Pairing of 30 active electrons in shells of a cubic grain: quasi-spin bounds

Above 13 frozen levels, the model keeps five levels at ε = 0, 2, 3, 6, 7 (in model units), with room for 4, 6, 6, 6, 3 time-reversed pairs. Of the 30 electrons, one in level 1 and one in level 4 stay unpaired (seniority 2), and their fixed energy 6 is left out. With p_j pairs in level j, and S₊ = Σ S_j₊ creating a pair in any state,
H = 4 p₂ + 6 p₃ + 12 p₄ + 14 p₅ − G S₊S₋, G = 0.5.
Bound the lowest energy E in this sector.

Bounds are rounded outwards (lower ones down, upper ones up), and the terms that go into them to the safe side. Gaps come from the printed numbers, unless stated otherwise.

Blocking leaves Ω = 3, 6, 6, 5, 3 places for 14 pairs. The levels are quasi-spins 3/2, 3, 3, 5/2, 3/2, with S_j₊S_j₋ = p_j(Ω_j − p_j + 1). The Fermi sea p = (3, 6, 5, 0, 0) gives E ≤ 54 − 0.5·(3·1 + 6·1 + 5·2) = 44.5. The total quasi-spin is ≤ 23/2, so its Casimir gives S₊S₋ ≤ 14·10 = 140 and E ≥ 54 − 0.5·140 = −16. The state φ that attains 140 fills each level to 14/23, and has energy (14/23)·162 − 70 ≤ 28.61.

Schur complement. The state φ draws 14 of 23 places without replacement, so its energy variance is (14·9/22)·[1620/23 − (162/23)²] ≤ 119.266. Orthogonal to φ the quasi-spin is ≤ 21/2, so S₊S₋ ≤ 13·9 and H ≥ 54 − 0.5·117 = −4.5. With φ's energy rounded down, the lower root of (28.608 − E)(−4.5 − E) = 119.266 gives E ≥ −7.78.

Cauchy–Schwarz. Here the hole ordering S₊S₋ = S₋S₊ + 5 does better. With weights w = 0.11, 0.22, 0.27, 0.24, 0.16 of sum 1, S₋S₊ ≤ Σ S_j₋S_j₊/w_j, so H ≥ Σ f_j(p_j) − 2.5 with convex f_j:
f₁ = −(0.5/0.11)(p + 1)(3 − p), increments −4.55, 4.55, 13.64
f₂ = 4 p − (0.5/0.22)(p + 1)(6 − p), increments −5.09, −0.55, 4.00, 8.55, 13.09, 17.64
f₃ = 6 p − (0.5/0.27)(p + 1)(6 − p), increments −1.41, 2.30, 6.00, 9.70, 13.41, 17.11
f₄ = 12 p − (0.5/0.24)(p + 1)(5 − p), increments 5.75, 9.92, 14.08, 18.25, 22.42
f₅ = 14 p − (0.5/0.16)(p + 1)(3 − p), increments 10.88, 17.13, 23.38
The 14 smallest increments end at 13.09 (next: 13.41) and give p = (2, 5, 4, 2, 1), so E ≥ −13.637 + 6.363 + 5.481 + 5.25 + 1.5 − 2.5 ≥ 2.45.

Two-level pieces. Write H as a sum of four pieces, each with one step of the spectrum and a share of G, so that E is at least the sum of their minima. With q pairs above level k, a piece is tridiagonal in q, for two quasi-spins that Perron–Frobenius makes maximal.
k | piece | quasi-spins | q | lowest ≥
1 | 4 q − 0.035 S₊S₋ | 3/2, 10 | 11 to 14 | 39.947
2 | 2 q − 0.095 S₊S₋ | 9/2, 7 | 5 to 14 | 1.434
3 | 6 q − 0.315 S₊S₋ | 15/2, 4 | 0 to 8 | −21.623
4 | 2 q − 0.055 S₊S₋ | 10, 3/2 | 0 to 3 | −5.919
Piece 1 has diagonal (40.045, 44.08, 48.255, 52.57) and off-diagonal −0.035·(18, √416, √294). Shifted by −39.947, its pivots are 0.0980, 0.0830, 2.17, 12 > 0.
Piece 4 has diagonal (−5.39, −3.885, −2.16, −0.215) and off-diagonal −0.055·(√294, √416, 18). Shifted by 5.919, its pivots are 0.529, 0.353, 0.192, 0.60 > 0.
Summing all four, E ≥ 13.83.

Barta. No off-diagonal element of H is positive, so E is at least the least local energy Hψ/ψ of any ψ > 0. With the amplitude Π x_j^p_j on each placement of the 14 pairs, Hψ/ψ = Σ 2ε_j p_j − G[14 + (Σ p_j/x_j)(Σ (Ω_j − p_j) x_j)]. For x = 1, 0.79, 0.69, 0.38, 0.36, the five lowest of the 403 fillings p and the highest are
(0, 0, 6, 5, 3): 138 − 0.5·(14 + 30.187·7.74) ≥ 14.17
(3, 6, 5, 0, 0): 54 − 0.5·(14 + 17.8414·3.67) ≥ 14.26
(0, 1, 5, 5, 3): 136 − 0.5·(14 + 30.004·7.64) ≥ 14.38
(1, 0, 5, 5, 3): 132 − 0.5·(14 + 29.738·7.43) ≥ 14.52
(0, 2, 4, 5, 3): 134 − 0.5·(14 + 29.82·7.54) ≥ 14.57
(0, 5, 6, 0, 3): 98 − 0.5·(14 + 23.359·5.69) ≥ 24.54
So E ≥ 14.17.

The projected BCS state (S₁₊ + 0.74 S₂₊ + 0.62 S₃₊ + 0.35 S₄₊ + 0.29 S₅₊)¹⁴|blocked⟩/14! has a squared norm of about 0.338, the t¹⁴ coefficient of (1 + t)³ (1 + 0.5476 t)⁶ (1 + 0.3844 t)⁶ (1 + 0.1225 t)⁵ (1 + 0.0841 t)³. It has ⟨p⟩ ≈ 2.55, 4.53, 4.08, 1.94, 0.899 and, from unrounded values, Σ 2ε_j⟨p_j⟩ ≤ 78.4631 and ⟨S₊S₋⟩ ≥ 120.1539, so E ≤ 78.4631 − 0.5·120.1539 ≤ 18.387. Barta's least and greatest local energies Hψ/ψ for a converged ψ > 0 (403 components, 20 ms) give 18.369 ≤ E ≤ 18.370, with ⟨p⟩ ≈ 2.55, 4.52, 4.08, 1.94, 0.905. That upper bound is a gain of 26.13 on the sea, of which this projected state misses 0.065%.

The column G = 0.5 gives the gap from each lower bound above to 18.370, as a share of that gain. The other two use their own gains, and retuned, unrounded bounds.
method | G = 0.125 | G = 0.5 | G = 2 | time
Casimir | 1640% | 132% | 21% | <1 ms
Schur | 1618% | 100% | 3.8% | <1 ms
Cauchy–Schwarz | 445% | 61% | 34% | 50 ms
two-level pieces | 144% | 17% | 0.81% | 70 ms
Barta | 212% | 16% | 0.60% | 40 ms